Smearing bounds for a quantum plasma of three species

Point charges Z fill space on a rigid background of charge density −3/(4πr_s³), with Coulomb forces, in Hartree units. We bound the ground-state energy per particle, ε, at r_s = 0.05, 0.08, 0.6 and 5.

Species | Fixed share | Z | Mass | Statistics
A | 0.6 | 2 | 1 | Fermi, two flavours
B | 0.3 | 4 | 3 | Fermi, four flavours
C | 0.1 | 5 | 8 | Bose

Bounds are rounded outwards (lower ones down, upper ones up) unless marked ≈ or "about", and each species' trial energy is rounded up. Gaps come from the printed numbers.

Following Lieb and Narnhofer, smear each charge over a radius R, with a share Q(y) of it within yR. By Newton's theorem that lowers the repulsion, and with the self-energies Z²α/R added the electrostatic energy is positive. Here α = (1 + ∫₀¹Q²/y² dy)/2. The background costs ZβR²/(2r_s³) more, with β = ∫₀¹y² dQ. The best R = r_s∛(Zα/β) bounds the potential energy by −cZ^(5/3)/r_s, where c = (3/2)∛(α²β).

(a) The density ∝ (1 + 2y)(1 − y³)/y has Q = (15/19)y² + (20/19)y³ − (6/19)y⁵ − (10/19)y⁶, so Q²/y² = (225/361)y² + (600/361)y³ + (400/361)y⁴ − (180/361)y⁵ − (540/361)y⁶ − (400/361)y⁷ + (36/361)y⁸ + (120/361)y⁹ + (100/361)y¹⁰. Then 2α = 1 + 75/361 + 150/361 + 80/361 − 30/361 − 540/2527 − 50/361 + 4/361 + 12/361 + 100/3971 = 41114/27797, and β = 15/38 + 12/19 − 30/133 − 15/38 = 54/133. So ∛(α/β) = 1.221 and c ≤ 0.9084.

(b) The density ∝ y³(1 + 3y²)(1 − y³) has Q = (132/125)y⁶ + (297/125)y⁸ − (88/125)y⁹ − (216/125)y¹¹, so Q²/y² = (17424/15625)y¹⁰ + (78408/15625)y¹² − (23232/15625)y¹³ + (88209/15625)y¹⁴ − (109296/15625)y¹⁵ + (7744/15625)y¹⁶ − (128304/15625)y¹⁷ + (38016/15625)y¹⁸ + (46656/15625)y²⁰. Then 2α = 1 + 1584/15625 + 78408/203125 − 11616/109375 + 29403/78125 − 6831/15625 + 7744/265625 − 7128/15625 + 38016/296875 + 15552/109375 = 2671918029/2296328125, and β = 99/125 + 1188/625 − 72/125 − 2376/1625 = 5319/8125. So ∛(α/β) = 0.9614 and c ≤ 0.9077.

(c) The density ∝ y²(1 + 3y) has Q = (2/7)y⁵ + (5/7)y⁶, so Q²/y² = (4/49)y⁸ + (20/49)y⁹ + (25/49)y¹⁰. Then 2α = 1 + 4/441 + 2/49 + 25/539 = 5318/4851, and β = 10/49 + 15/28 = 145/196. So ∛(α/β) = 0.9049 and c ≤ 0.9087.

The uniform ball has α = β = 3/5 and c = 9/10, the best of these. Here ⟨Z^(5/3)⟩ = 0.6 × 3.17480 + 0.3 × 10.0794 + 0.1 × 14.6201 = 6.39071, which one radius for all would raise to ∛(⟨Z²⟩²⟨Z⟩) = ∛(9.7² × 2.9) = 6.48605. Ideal Fermi seas bound the kinetic energy by (0.6 × 0.386526 + 0.3 × 0.0511309)/r_s² ≈ 0.247255/r_s². From above, fermions take the best of a Fermi sea, a polarized one and a polarized determinant of Gaussians on a bcc lattice while bosons take a Bogoliubov state or a bcc crystal of Gaussians. The species are either mixed but independent, or apart in neutral domains, and the table has each one's energy per particle.

r_s | 0.05 | 0.08 | 0.6 | 5
ε ≥, uniform balls of one radius | −17.9 | −34.34 | −9.043 | −1.158
ε ≥, (a) | −17.3 | −33.94 | −8.989 | −1.152
ε ≥, (b) | −17.2 | −33.88 | −8.982 | −1.151
ε ≥, (c) | −17.3 | −33.96 | −8.992 | −1.152
ε ≥, uniform balls with R ∝ ∛Z | −16.2 | −33.27 | −8.900 | −1.141
A mixed | 133.0 (sea) | 46.85 (sea) | −0.732 (sea) | −0.301 (crystal)
B mixed | −35.1 (polarized) | −34.99 (crystal) | −8.817 (crystal) | −1.246 (crystal)
C mixed | −101.7 (crystal) | −69.32 (crystal) | −11.091 (crystal) | −1.412 (crystal)
ε ≤, mixed | 59.1 | 10.69 | −4.193 | −0.695
A apart | 249.4 (sea) | 90.58 (sea) | −0.490 (sea) | −0.379 (crystal)
B apart | −36.4 (sea) | −36.47 (polarized) | −11.323 (crystal) | −1.651 (crystal)
C apart | −156.1 (crystal) | −111.11 (crystal) | −19.277 (crystal) | −2.513 (crystal)
ε ≤, apart | 123.2 | 32.30 | −5.618 | −0.974
best gap/(0.9⟨Z^(5/3)⟩/r_s) | 65% | 61% | 34% | 15%

With each species in its own neutral domain, the kinetic bound becomes about 0.445269/r_s², so ε ≥ 63.0 at r_s = 0.05. That exceeds the upper bound, so there they don't separate in that way.